Temple and Schur bounds for Ni₆ as a Möbius ladder with 3 rungs

All 6 sites are Ni²⁺ (s = 1). H = Σ J Sᵢ·Sⱼ over 9 bonds (model values, cm⁻¹):
J = 25 on 1–2
J = 20 on 1–6, 2–3, 3–4, 4–5, 5–6
J = 11 on 1–4
J = 10 on 2–5, 3–6
Bound E(S), the lowest energy of total spin S, and find the ground state's spin.

Bounds are rounded outwards (lower ones down, upper ones up), and the squared elements w and the terms of Schur's sum are rounded up. Errors and differences come from the printed numbers.

With S(…) summing spins, H is H₀ = 20 S(1,3,5)·S(2,4,6) plus V = 5 S₁·S₂ − 9 S₁·S₄ − 10 S₂·S₅ − 10 S₃·S₆. If S(1,5), S(1,3,5), S(2,6) and S(2,4,6) have spins a, b, c and d, H₀ has Kambe's levels ε = −10 b(b+1) − 10 d(d+1) + 10 S(S+1). Piece by piece,
  5 S₁·S₂ ≥ −5×1×(1 + 1) = −10
  −9 S₁·S₄ ≥ −9×1×1 = −9
  −10 S₂·S₅ ≥ −10×1×1 = −10
  −10 S₃·S₆ ≥ −10×1×1 = −10
So V ≥ −10 − 9 − 10 − 10 = −39.

By Weyl, a sector's nth level is at least its nth ε − 39; ρ is this bound for n = 2. Its first Kambe state has ⟨H⟩ = η ≥ E, where each bond of V adds J × projection factors × the dot product of the groups it joins. V's squared elements w to other states follow from 6j symbols, and only nonzero ones are listed. Temple gives E ≥ η − Σw/(ρ − η) if η < ρ. The Schur complement gives E ≥ L if L < ρ and Σ w/(ε − 39 − L) ≤ η − L.

S = 0, 15 multiplets: (a, b, c, d) = (2, 3, 2, 3) at ε = −240, (1, 2, 1, 2) at −120, (1, 2, 2, 2) at −120, (2, 2, 1, 2) at −120, …
  η = −240 + 5×(1/3)×(1/3)×(−12) − 9×(1/3)×(1/3)×(−12) − 10×(1/3)×(1/3)×(−12) − 10×(1/3)×(1/3)×(−12) = −208, and ρ = −159.
  To (1, 2, 1, 2) at −120: w = (5 + 10)²×7/20 = 78.75
  To (1, 2, 2, 2) at −120: w = (5 + 2×9 + 10)²×7/60 = 127.05
  To (2, 2, 1, 2) at −120: w = (5 − 10 − 2×10)²×7/60 < 72.92
  To (2, 2, 2, 2) at −120: w = (5 + 2×9 − 10 + 2×10)²×7/180 = 42.35
  Temple: E ≥ −208 − 321.07/49 ≥ −214.56.
  Schur: L = −213.86 works, as 78.75/54.86 + 127.05/54.86 + 72.92/54.86 + 42.35/54.86 ≤ 1.436 + 2.316 + 1.33 + 0.772 = 5.854 ≤ 5.86.

S = 1, 36 multiplets: (a, b, c, d) = (2, 3, 2, 3) at ε = −220, (1, 2, 2, 3) at −160, (2, 2, 2, 3) at −160, (2, 3, 1, 2) at −160, …
  η = −220 + 5×(1/3)×(1/3)×(−11) − 9×(1/3)×(1/3)×(−11) − 10×(1/3)×(1/3)×(−11) − 10×(1/3)×(1/3)×(−11) = −572/3, between −190.667 and −190.666, and ρ = −199.
  To (1, 2, 2, 3) at −160: w = (5 − 9 + 10)²×2/27 < 2.667
  To (2, 2, 2, 3) at −160: w = (5 − 9 − 10 + 2×10)²×2/81 < 0.8889
  To (2, 3, 1, 2) at −160: w = (5 − 10 + 10)²×2/27 < 1.852
  To (2, 3, 2, 2) at −160: w = (5 + 2×9 − 10 − 10)²×2/81 < 0.2223
  To (1, 2, 1, 2) at −100: w = (5 + 10)²×14/45 = 70
  To (1, 2, 2, 2) at −100: w = (5 + 2×9 + 10)²×14/135 < 113
  To (2, 2, 1, 2) at −100: w = (5 − 10 − 2×10)²×14/135 < 64.82
  To (2, 2, 2, 2) at −100: w = (5 + 2×9 − 10 + 2×10)²×14/405 < 37.65
  Temple fails, as η ≥ ρ.
  Schur: L = −200.17 works, as 2.667/1.17 + 0.8889/1.17 + 1.852/1.17 + 0.2223/1.17 + 70/61.17 + 113/61.17 + 64.82/61.17 + 37.65/61.17 ≤ 2.28 + 0.76 + 1.583 + 0.19 + 1.145 + 1.848 + 1.06 + 0.616 = 9.482 ≤ 9.503.

S = 2, 40 multiplets: (a, b, c, d) = (2, 3, 2, 3) at ε = −180, (1, 2, 2, 3) at −120, (2, 2, 2, 3) at −120, (2, 3, 1, 2) at −120, …
  η = −180 + 5×(1/3)×(1/3)×(−9) − 9×(1/3)×(1/3)×(−9) − 10×(1/3)×(1/3)×(−9) − 10×(1/3)×(1/3)×(−9) = −156, and ρ = −159.
  To (1, 2, 2, 3) at −120: w = (5 − 9 + 10)²×1/5 = 7.2
  To (2, 2, 2, 3) at −120: w = (5 − 9 − 10 + 2×10)²×1/15 = 2.4
  To (2, 3, 1, 2) at −120: w = (5 − 10 + 10)²×1/5 = 5
  To (2, 3, 2, 2) at −120: w = (5 + 2×9 − 10 − 10)²×1/15 = 0.6
  To (1, 2, 1, 2) at −60: w = (5 + 10)²×6/25 = 54
  To (1, 2, 2, 2) at −60: w = (5 + 2×9 + 10)²×2/25 = 87.12
  To (2, 2, 1, 2) at −60: w = (5 − 10 − 2×10)²×2/25 = 50
  To (2, 2, 2, 2) at −60: w = (5 + 2×9 − 10 + 2×10)²×2/75 = 29.04
  Temple fails, as η ≥ ρ.
  Schur: L = −163.13 works, as 7.2/4.13 + 2.4/4.13 + 5/4.13 + 0.6/4.13 + 54/64.13 + 87.12/64.13 + 50/64.13 + 29.04/64.13 ≤ 1.744 + 0.582 + 1.211 + 0.146 + 0.843 + 1.359 + 0.78 + 0.453 = 7.118 ≤ 7.13.

Diagonalization certifies −210.9375 ≤ E(0) ≤ −210.9374. Errors from that upper end, relative to η − E ≈ −208 + 210.9374 = 2.9374, with Schur and Ritz keeping the lowest Kambe states exactly:
  Weyl: ≥ −279 (2317%)
  Temple: ≥ −214.56 (123%)
  1 state: ≥ −213.86 (99.5%), ≤ −208 (100%)
  5 states: ≥ −210.976 (1.3%), ≤ −210.862 (2.6%)
  14 states: ≥ −210.9377 (0.010%), ≤ −210.9366 (0.027%)
Second-order perturbation theory, −208 − 78.75/120 − 127.05/120 − 72.92/120 − 42.35/120 ≈ −210.68, is too high by 8.8% of η − E.

For other spins Weyl gives E(3) ≥ −159 from (2, 3, 2, 3), E(4) ≥ −79 from (2, 3, 2, 3), E(5) ≥ 21 from (2, 3, 2, 3), and no less for the rest. So S = 0 is lowest, by between −200.17 + 210.9374 = 10.7674 and −190.666 + 210.9375 = 20.2715 cm⁻¹.